Ground state of 3 logarithmic charges on the interval (−2, 3) beside 3 fixed charges

3 classical unit charges move on the interval (−2, 3), with the pair energy −ln|x − x′|. Each also has the energy U(x) = −(1/2) ln|x + 2| − (1/2) ln|x| − ln|x − 3|, from a charge 1/2 fixed at −2, a charge 1/2 fixed at 0 and a charge 1 fixed at 3. Find the lowest energy E₀, and how many charges lie on each side of 0.

Bounds, including the cost of any other n, are rounded outwards (lower ones down, upper ones up). Gaps come from the printed bounds.

With the order fixed, and the number n of charges left of 0, every term is convex, so the energy lies above its tangent plane and a stationary point is that sector's minimum. Following Stieltjes, let y = Π(x − x_i). The force on x_i from the other mobile charges is y″/(2y′), and must equal U′ = −(1/2)/(x + 2) − (1/2)/x − 1/(x − 3). So (x³ − x² − 6x)y″ + (4x² − 6)y′ vanishes at all 3 zeros of y, and is a multiple of y. The leading power fixes the factor as 18x + λ, with λ still free.

Moving 18xy to the left leaves a tridiagonal eigenvalue problem for λ:
1 ↦ −18x
x ↦ −14x² − 6
x² ↦ −8x³ − 2x² − 24x
x³ ↦ −6x³ − 54x²
The leading minors of λ minus this matrix, by the three-term recursion, are
λ
λ² − 108
λ³ + 2λ² − 444λ − 216
λ⁴ + 8λ³ − 864λ² − 2880λ + 45360

The last has 4 real roots. Each gives a y with a different n, as isolating its zeros in interval arithmetic shows, so every sector is covered. Σx and E use the unrounded zeros.
λ | Σx | zeros | n | E, at least
−31.226 | −3.153 | −1.802, −1.083, −0.268 | 3 | −3.1510
−9.172 | −0.396 | −1.714, −0.693, 2.011 | 2 | −5.8144
6 | 1.5 | −1.586, 0.844, 2.241 | 1 | −5.933138
26.397 | 4.05 | 0.31, 1.324, 2.416 | 0 | −3.5725
Each sector attains its E, so −5.933138 ≤ E₀ ≤ −5.933137, with n = 1. Any other n costs at least 0.11 more. For n = 1, y ≈ x³ − 1.500x² − 3.000x + 3.000.

Cluster bounds, for comparison. Averaging over all subsets of m charges, E is 6/(m(m − 1)) times the mean energy of a subset in the weaker field tU, with t = (m − 1)/2. The same equation gives a subset's minimum. The last column is the gap per pair, relative to the unit coupling.
m | t | best positions | minimum | factor | lower bound | gap
2 | 1/2 | −1.551, 1.952 | −2.45505 | 3 | −7.366 | 48%